Choosing moments to bound the energy of a 15-site piece of the square lattice in the Hubbard model

The sites, with one orbital each, lie on a square grid:

 1   2   3   4   5
 6   7   8   9  10
11  12  13  14  15

The 22 nearest-neighbour bonds are 1–2–3–4–5, 6–7–8–9–10, 11–12–13–14–15, 1–6, 2–7, 3–8, 4–9, 5–10, 6–11, 7–12, 8–13, 9–14 and 10–15. The Hamiltonian is H = −t Σ hᵢⱼ + U Σ nᵢ↑nᵢ↓, where hᵢⱼ = Σσ (c†ᵢσ cⱼσ + h.c.) hops along a bond. Here t = 1 and U = 2, so energies are in units of t.

E₀ is the lowest energy of this finite lattice model with eight electrons. Which of 10 families of constraints raise a lower bound on it most cheaply?

Bounds are rounded outwards (lower ones down, upper ones up), and in the table of candidates, shares between 1.5% and 2% are rounded down. Unless stated otherwise, gaps and percentages come from the printed numbers.

The one-electron levels are ±3.146, ±2.414, ±1.732, ±1.414, ±1, ±0.414, ±0.318 and 0, so eight free electrons close a shell below a gap of 0.414, at a total of −17.41. With the interaction, the best determinant found gives E₀ ≤ −15.225, and a matrix-product state of bond dimension 200 gives E₀ ≤ −15.662. Their difference, 0.437, serves as the correlation energy.

A ground state makes the matrix ⟨A†B⟩ positive semidefinite for A, B in any list of operators, and has ⟨A†(Σnᵢ − 8)⟩ = 0, so the least ⟨H⟩ under these conditions is a lower bound. The first list has 1, cᵢσ, nᵢ, nᵢ↑nᵢ↓, cᵢ↑cᵢ↓, the spins Sᵢ and their adjoints. Averaging over spin rotations and the four permutations of the sites that preserve H leaves 241 unknown moments, and the bound is −17.414, which up to rounding is no better than dropping the interaction. No state has the optimal moments found. They make site 8 empty, single and double with probabilities p₀ = 0.333, p₁ = 0.667 and p₂ = 0.000, for which Cauchy–Schwarz limits √(⟨h₃₈⟩² + ⟨h₇₈⟩² + ⟨h₈₉⟩² + ⟨h₈,₁₃⟩²) to √(8p₁)(√p₀ + √p₂) = 1.33, yet they have √(0.943² + 0.577² + 0.577² + 0.943²) = 1.56.

At site 2 the equations of motion are
  [c₂↑, H] = −c₁↑ − c₃↑ − c₇↑ + 2n₂↓c₂↑,
  [n₂↓c₂↑, H] = 2n₂↓c₂↑ − (n₂↓c₁↑ − S⁻₂c₁↓ + c†₁↓c₂↑c₂↓) − (n₂↓c₃↑ − S⁻₂c₃↓ + c†₃↓c₂↑c₂↓) − (n₂↓c₇↑ − S⁻₂c₇↓ + c†₇↓c₂↑c₂↓).
They suggest some of these 10 candidates, each taken together with adjoints, spin-rotated images and i ↔ j:
- Hubbard operators: nᵢ↓cᵢ↑ on the 15 sites
- hops: Σσ c†ᵢσ cⱼσ on the 22 bonds
- triplet pairs: cᵢ↑cⱼ↑ on the 22 bonds
- spin-dressed electrons: Sᶻᵢcⱼ↑ + S⁻ᵢcⱼ↓ on the 22 bonds
- pair-dressed holes: c†ⱼ↓cᵢ↑cᵢ↓ on the 22 bonds
- spin-3/2 operators: S⁺ᵢcⱼ↓ on the 22 bonds
- spin twists: Sᵢ×Sⱼ on the 22 bonds
- distant spin dressings: Sᶻᵢcₖ↑ + S⁻ᵢcₖ↓ on the 30 pairs i, k two bonds apart
- distant hops: c†ᵢσ cₖσ′ on the 30 pairs i, k two bonds apart
- two-site density matrices: ρ ⪰ 0 on the 22 bonds

Each round tries every candidate left. The table gives the share of the remaining gap that it closes, and in brackets the moments that it adds. Of those that close at least 2% and a third of the round's largest share, the best per added moment is kept. A row ends when its family is kept, and too large means over 3500 moments. Nothing tried in round 4 reaches 2%, so we stop there. Figures for sets whose bounds aren't printed use unrounded values.

candidate | round 1 | round 2 | round 3 | round 4
Hubbard operators | 68% (93)
hops | 0% (298) | 0% (284) | 1% (284) | 0.4% (259)
triplet pairs | 0% (67) | 0% (67) | 0% (67) | 0% (67)
spin-dressed electrons | 0% (414) | 50% (543)
pair-dressed holes | 38% (397) | 7% (533) | 5% (911) | too large
spin-3/2 operators | 0% (307) | 0% (293) | 1% (190) | 0.1% (143)
spin twists | 0% (67) | 0% (67) | 0% (67) | 0% (67)
distant spin dressings | 0% (665) | 26% (807) | 38% (1357)
distant hops | 0% (749) | 0% (732) | 1% (678) | 0.3% (612)
two-site density matrices | 1.7% (21) | 3% (0) | 1.7% (0) | 0.2% (0)

round | added | moments | largest block | seconds for the kept set | E₀ ≥ | gap/correlation energy
1 | Hubbard operators | 334 | 12 | 0.2 | −16.224 | 129%
2 | spin-dressed electrons | 877 | 26 | 0.7 | −15.941 | 64%
3 | distant spin dressings | 2234 | 43 | 7.6 | −15.836 | 40%

The spin-dressed electrons work together with the Hubbard operators: they raise the bound by under 0.001 in round 1, but by 0.283 in round 2. Once the Hubbard operators are in, the gain from pair-dressed holes falls from 0.665 to 0.041. Leaving one family out of the final set multiplies its gap by 10 (Hubbard operators), 2.4 (spin-dressed electrons) and 1.60 (distant spin dressings).

Here are some uncertified moments of the optima found, beside the symmetry-averaged trial state's. Spin correlations are left out where the energy needn't fix them yet.

moment | round 1 | round 2 | round 3 | trial state
⟨n₁⟩ | 0.476 | 0.466 | 0.468 | 0.456
⟨n₂⟩ | 0.559 | 0.543 | 0.531 | 0.513
⟨n₃⟩ | 0.570 | 0.593 | 0.598 | 0.619
⟨n₆⟩ | 0.569 | 0.583 | 0.593 | 0.619
⟨n₇⟩ | 0.500 | 0.507 | 0.504 | 0.504
⟨n₈⟩ | 0.581 | 0.600 | 0.613 | 0.640
⟨n₁↑n₁↓⟩ | 0.009 | 0.016 | 0.019 | 0.026
⟨n₂↑n₂↓⟩ | 0.021 | 0.033 | 0.035 | 0.040
⟨n₃↑n₃↓⟩ | 0.028 | 0.044 | 0.049 | 0.063
⟨n₆↑n₆↓⟩ | 0.026 | 0.044 | 0.050 | 0.064
⟨n₇↑n₇↓⟩ | 0.034 | 0.039 | 0.041 | 0.044
⟨n₈↑n₈↓⟩ | 0.029 | 0.045 | 0.056 | 0.072
⟨h₁₂⟩ | 0.838 | 0.785 | 0.763 | 0.708
⟨h₁₆⟩ | 0.833 | 0.857 | 0.876 | 0.917
⟨h₂₃⟩ | 0.797 | 0.814 | 0.807 | 0.822
⟨h₂₇⟩ | 0.691 | 0.704 | 0.706 | 0.708
⟨h₃₈⟩ | 0.783 | 0.812 | 0.841 | 0.882
⟨h₆₇⟩ | 0.740 | 0.740 | 0.731 | 0.728
⟨h₇₈⟩ | 0.596 | 0.596 | 0.598 | 0.590
⟨S₁·S₂⟩ | – | −0.052 | −0.050 | −0.049
⟨S₁·S₆⟩ | – | −0.076 | −0.084 | −0.096
⟨S₂·S₃⟩ | – | −0.082 | −0.078 | −0.076
⟨S₂·S₇⟩ | – | −0.061 | −0.057 | −0.055
⟨S₃·S₈⟩ | – | −0.075 | −0.083 | −0.094
⟨S₆·S₇⟩ | – | −0.065 | −0.059 | −0.057

With the multipliers checked in interval arithmetic, the families kept give −15.836 ≤ E₀ ≤ −15.662. For other values of U, here is the bracket with the first list and Hubbard operators, and the share of it that one more family closes.

U | −8 | −2 | 1 | 4 | 8 | 16
E₀ ≤ | −36.901 | −20.223 | −16.429 | −14.579 | −13.444 | −12.581
E₀ ≥ | −38.410 | −20.859 | −16.638 | −15.762 | −15.333 | −15.011
hops | 0% | 0% | 0% | 0% | 0% | 0%
triplet pairs | 0% | 0% | 0% | 0% | 0% | 0%
spin-dressed electrons | 18% | 27% | 52% | 49% | 49% | 50%
pair-dressed holes | 11% | 5% | 12% | 4% | 2% | 1%
spin-3/2 operators | 0% | 0% | 0% | 0% | 0% | 0%
spin twists | 0% | 0% | 0% | 0% | 0% | 0%
distant spin dressings | 6% | 13% | 32% | 17% | 12% | 9%
distant hops | 0% | 0% | 0% | 0% | 0% | 0%
two-site density matrices | 5% | 2% | 4% | 2% | 2% | 2%